Ten strictly correlated electrons in a dome-shaped dot with a Gaussian core

In the continuous plane, ten electrons have a density ρ that is the sum of a part ∝ exp(−r²), holding 0.5, and a part ∝ (1 − r²/100) for r < 10, holding 9.5. Pairs at distance d repel with w = 1/√(d² + 1). V is the least mean repulsion of any plan, a joint distribution of the 10 positions with density ρ.

Bounds on V are rounded outwards (lower ones down, upper ones up), and percentages come from the printed numbers unless stated otherwise.

A first bound uses only ∫r²ρ = 0.5·1 + 9.5·(100/3) = 1903/6. As Σ_{i<j} d² = 10Σ|r_i|² − |Σr_i|², the mean d² of the 45 pairs is at most (2/9)·(1903/6) ≈ 70.5, and since w is falling and convex in d², V is at least 45 times w at that d²: V ≥ 5.32.

Upper bounds. The mean number N(r) within r is 1, 2, … at r = 1.68, 2.87, 3.76, 4.53, 5.24, 5.93, 6.62, 7.36, 8.22. Cut ρ into 2000 thin annuli of equal weight, deal them into 200 equally likely configurations, optimize each one's angles and rotate it at random. Placing electrons at N(r) = t, 1 + t, 2 + t, … for 0 < t < 1 gives V ≤ 6.6726, the zigzag t, 2 − t, 2 + t, 4 − t, 4 + t, … gives 6.6488, and annealing the deal gives 6.6443 (7 s).

Lower bounds. Suppose w ≥ g = u(r) + u(r′) + Σ_{l≤L} K_l(r, r′) cos lθ at all radii and mutual angles θ, where each kernel K_l is positive semidefinite. Summed over all pairs and self-pairs, its term is a sum of squared multipole moments, which average at least those of ρ (zero for l > 0). So V ≥ 9∫ρu + ½∬ρρK₀ − ½Σ∫ρK_l(r, r). A semidefinite program finds g in 18 radial splines, and interval arithmetic checks it everywhere, lowering it slightly where needed. Gaps to the best plan are relative to its repulsion:
L | unknowns | V ≥ | gap | time | g at r = r′ = 5.2
0 | 171 | 4.9362 | 26% | 5 s | 0.096
1 | 342 | 6.1069 | 8.1% | 7 s | 0.134 + 0.053 cos θ
2 | 513 | 6.4715 | 2.6% | 8 s | 0.155 + 0.084 cos θ + 0.025 cos 2θ
3 | 684 | 6.5978 | 0.70% | 9 s | 0.168 + 0.104 cos θ + 0.039 cos 2θ + 0.012 cos 3θ
4 | 855 | 6.6310 | 0.20% | 11 s | 0.176 + 0.115 cos θ + 0.048 cos 2θ + 0.018 cos 3θ + 0.005 cos 4θ
6 | 1197 | 6.6374 | 0.10% | 14 s | 0.179 + 0.121 cos θ + 0.053 cos 2θ + 0.022 cos 3θ + 0.007 cos 4θ + 0.002 cos 5θ
8 | 1539 | 6.6376 | 0.10% | 18 s | 0.179 + 0.120 cos θ + 0.053 cos 2θ + 0.022 cos 3θ + 0.007 cos 4θ + 0.002 cos 5θ
Terms of g under 0.0005 in size are left out.

So 6.6376 ≤ V ≤ 6.6443. What follows is uncertified. In the best plan, multipole fluctuations account for 6% of the unrounded gap (l = 0), 6% (l = 1), 13% (l = 2), 10% (l = 3), 4% (l = 4) and 2% (l = 5). The rest is any other l, w − g on the plan's pairs, and discretization.

The bound's derivative approximates the Kantorovich potential v = δV/δρ; a trap −v would balance the repulsion. The last three columns are averages over the best plan, for an electron at r and for the count within r:
r | N(r) | ρ | v − v(9.2) | outward force | distance to nearest neighbour | count's variance
0.57 | 0.20 | 0.18 | 1.04 | 0.043 | 3.5 | 0.16
1.1 | 0.58 | 0.11 | 1.01 | 0.076 | 3.2 | 0.24
2.4 | 1.56 | 0.057 | 0.873 | 0.12 | 3.4 | 0.37
3.4 | 2.57 | 0.053 | 0.749 | 0.13 | 3.7 | 0.33
4.2 | 3.56 | 0.050 | 0.641 | 0.14 | 4.1 | 0.27
4.9 | 4.51 | 0.046 | 0.542 | 0.15 | 4.1 | 0.64
5.6 | 5.52 | 0.042 | 0.441 | 0.14 | 4.5 | 0.44
6.2 | 6.40 | 0.037 | 0.356 | 0.14 | 4.6 | 0.43
6.9 | 7.39 | 0.032 | 0.262 | 0.13 | 4.9 | 0.59
7.7 | 8.43 | 0.025 | 0.162 | 0.12 | 5.1 | 0.56
8.7 | 9.44 | 0.015 | 0.0512 | 0.10 | 5.7 | 0.58
9.2 | 9.78 | 0.0093 | 0 | 0.096 | 5.7 | 0.19

How closely the rounded series for g follow w at r = r′ = 5.2 (rounded and not yet lowered, they can slightly exceed it):
θ | w | L = 1 | L = 2 | L = 4 | L = 8
15° | 0.593 | 0.185 | 0.258 | 0.344 | 0.360
30° | 0.348 | 0.180 | 0.240 | 0.297 | 0.304
45° | 0.244 | 0.171 | 0.214 | 0.240 | 0.240
60° | 0.189 | 0.161 | 0.185 | 0.189 | 0.188
75° | 0.156 | 0.148 | 0.155 | 0.154 | 0.154
90° | 0.135 | 0.134 | 0.130 | 0.133 | 0.133
105° | 0.120 | 0.120 | 0.112 | 0.120 | 0.119
120° | 0.110 | 0.108 | 0.101 | 0.110 | 0.110
150° | 0.099 | 0.088 | 0.095 | 0.098 | 0.100
180° | 0.096 | 0.081 | 0.096 | 0.096 | 0.095

Each program's dual is a relaxed pair distribution. In any plan 10 + 2⟨Σ_{i<j} cos lθ⟩ is a mean square, but these distributions need to keep it nonnegative only for l ≤ L:
l | L = 1 | L = 2 | L = 4 | L = 8 | plan
1 | 0.5 | 0.1 | 0.2 | 0.2 | 0.2
2 | −74 | 1.8 | 0.5 | 0.4 | 0.4
3 | 35 | −62 | 4 | 4 | 4
4 | 81 | 41 | 4 | 4 | 4
5 | −25 | 13 | −23 | 0.7 | 0.8
6 | −44 | 59 | 54 | 12 | 15

Some of the plan's configurations, as radii and angles from the outermost, with their repulsion before rounding:
8.6 at 0°, 8.1 at 136°, 7.4 at 279°, 7.0 at 207°, 4.8 at 91°, 4.5 at 37°, 4.0 at 325°, 3.4 at 162°, 3.2 at 247°, 0.40 at 47°: repulsion 6.59
8.8 at 0°, 8.1 at 144°, 7.2 at 276°, 6.6 at 210°, 5.2 at 93°, 4.7 at 39°, 4.2 at 326°, 3.2 at 160°, 2.8 at 250°, 0.72 at 46°: repulsion 6.61
9.3 at 0°, 8.5 at 151°, 6.7 at 281°, 6.3 at 220°, 5.3 at 99°, 5.0 at 44°, 4.1 at 335°, 3.5 at 167°, 2.3 at 256°, 1.0 at 64°: repulsion 6.58
7.8 at 0°, 7.2 at 98°, 6.8 at 247°, 6.3 at 193°, 6.0 at 300°, 4.9 at 50°, 4.8 at 145°, 2.7 at 342°, 2.2 at 236°, 1.3 at 99°: repulsion 6.77
9.8 at 0°, 8.9 at 180°, 5.8 at 299°, 5.8 at 61°, 5.8 at 119°, 5.8 at 241°, 3.9 at 0°, 3.6 at 180°, 1.5 at 273°, 1.5 at 87°: repulsion 6.54